The one-dimensional soft-Coulomb model of B²⁺

Three electrons on a continuous line repel by w(r) = 1/√(r² + 1), in atomic units. A nucleus of charge 5 attracts each with v(x) = −5/√(x² + 1). E is the lowest doublet, and E′ the lowest quartet.

Bounds, including those on v, orbital energies and Onsager's cost, are rounded outwards (lower ones down, upper ones up). Gaps and the percentage recovered come from the printed numbers.

Cutting the line at ±10 with Neumann conditions can only lower E, and v ≥ −0.498 outside. With one, two or three electrons out there, their repulsion dropped and the rest bounded as below, the energy is at least −7.372 − 0.498 = −7.870, −4.097 − 2 × 0.498 = −5.093 or −3 × 0.498 = −1.494. So a lower bound for |x| < 10 holds on the whole line, up to −7.870.

At the nucleus, v(0) = −5. Inside the cuts, orbitals 1 to 8 have energies of at least −4.097, −2.678, −1.845, −1.330, −0.997, −0.774, −0.626, −0.528. Dropping w gives E ≥ −2 × 4.097 − 2.678 = −10.872.

Onsager: w is positive definite, so the three electrons with countercharge 2.3 at 0 have energy ≥ 0, self-terms included. In place of their repulsion, v becomes −2.7/√(x² + 1), at a cost of ½(3 + 2.3²)w(0) ≤ 4.145. The new levels inside the cuts give E ≥ −2 × 2.078 − 1.177 − 4.145 = −9.478, recovering 68% of w's effect (about 2.06).

A preliminary trial state gives E ≤ −8.81. Bazley's inequality w ≥ P[P(w + c)⁻¹P]⁻¹P − c holds for any projection P and shift c > 0. If P keeps the orbital products with energy under the cutoff −8.81 + 3c, all others stay at or above −8.81, and a finite matrix gives the bound. Projected singly, the pairs in the orbitals (1,1,2), even or odd under exchange, would trade means for harmonic means:
pair | number | ⟨w⟩ | 1/⟨1/(w + 0.05)⟩ − 0.05
(1,1) even | 1 | 0.831 | 0.796
(1,2) odd | 1.5 | 0.688 − 0.087 ≈ 0.601 | 0.559
(1,2) even | 0.5 | 0.688 + 0.087 ≈ 0.775 | 0.721
First order is about −10.872 + 0.831 + 1.5 × 0.601 + 0.5 × 0.775 ≈ −8.752. The cutoff −8.66 keeps eight doublets and gives −8.871. The best trial state's main configurations in the first eight orbitals have these uncertified weights.
orbitals | energy | in that matrix's lowest state | in the best trial state (hard-wall orbitals)
(1,1,2) | −2 × 4.097 − 2.678 = −10.872 | 0.9733 | 0.9581
(1,1,4) | −2 × 4.097 − 1.330 = −9.524 | 0.0257 | 0.0283
(1,2,3) | −4.097 − 2.678 − 1.845 = −8.620 | left out | 0.0109
(1,1,6) | −2 × 4.097 − 0.774 = −8.968 | 0.0009 | 0.0011
(1,2,5) | −4.097 − 2.678 − 0.997 = −7.772 | left out | 0.0004
(1,1,8) | −2 × 4.097 − 0.528 = −8.722 | 0.0001 | 0.0004
all others | – | under 0.0005 | 0.0008

Rayleigh–Ritz with walls at ±10 gives upper bounds, and gaps are relative to w's effect, 2.06.
c | cutoff | Neumann states | lower | upper | gap | time
0.05 | −8.66 | 8 | −8.871 | −8.783 | 4.3% | 30 ms
0.5 | −7.31 | 25 | −8.821 | −8.809 | 0.58% | 30 ms
1 | −5.81 | 82 | −8.8139 | −8.8104 | 0.17% | 50 ms
2 | −2.81 | 468 | −8.81152 | −8.81097 | 0.027% | 0.15 s
3 | 0.19 | 1497 | −8.81121 | −8.81107 | 0.0068% | 1.4 s
So −8.81121 ≤ E ≤ −8.81107. The trial state has ⟨Σw⟩ ≈ 1.99 and largest natural occupations 1.9960, 0.9995, 0.0037, 0.0007.

The same method encloses the other state.
state | bound without w (inside the cuts) | main orbitals and weight | lower | upper | minus E
lowest quartet | −8.620 | (1,2,3), 93% | −7.13880 | −7.13868 | [1.67227, 1.67253]

Heavier nuclei give:
nuclear charge | E | E′ − E
6 | [−11.24088, −11.24019] | [2.04939, 2.05075]
7 | [−13.72173, −13.72152] | [2.40385, 2.40427]
9 | [−18.79562, −18.79533] | [3.05477, 3.05538]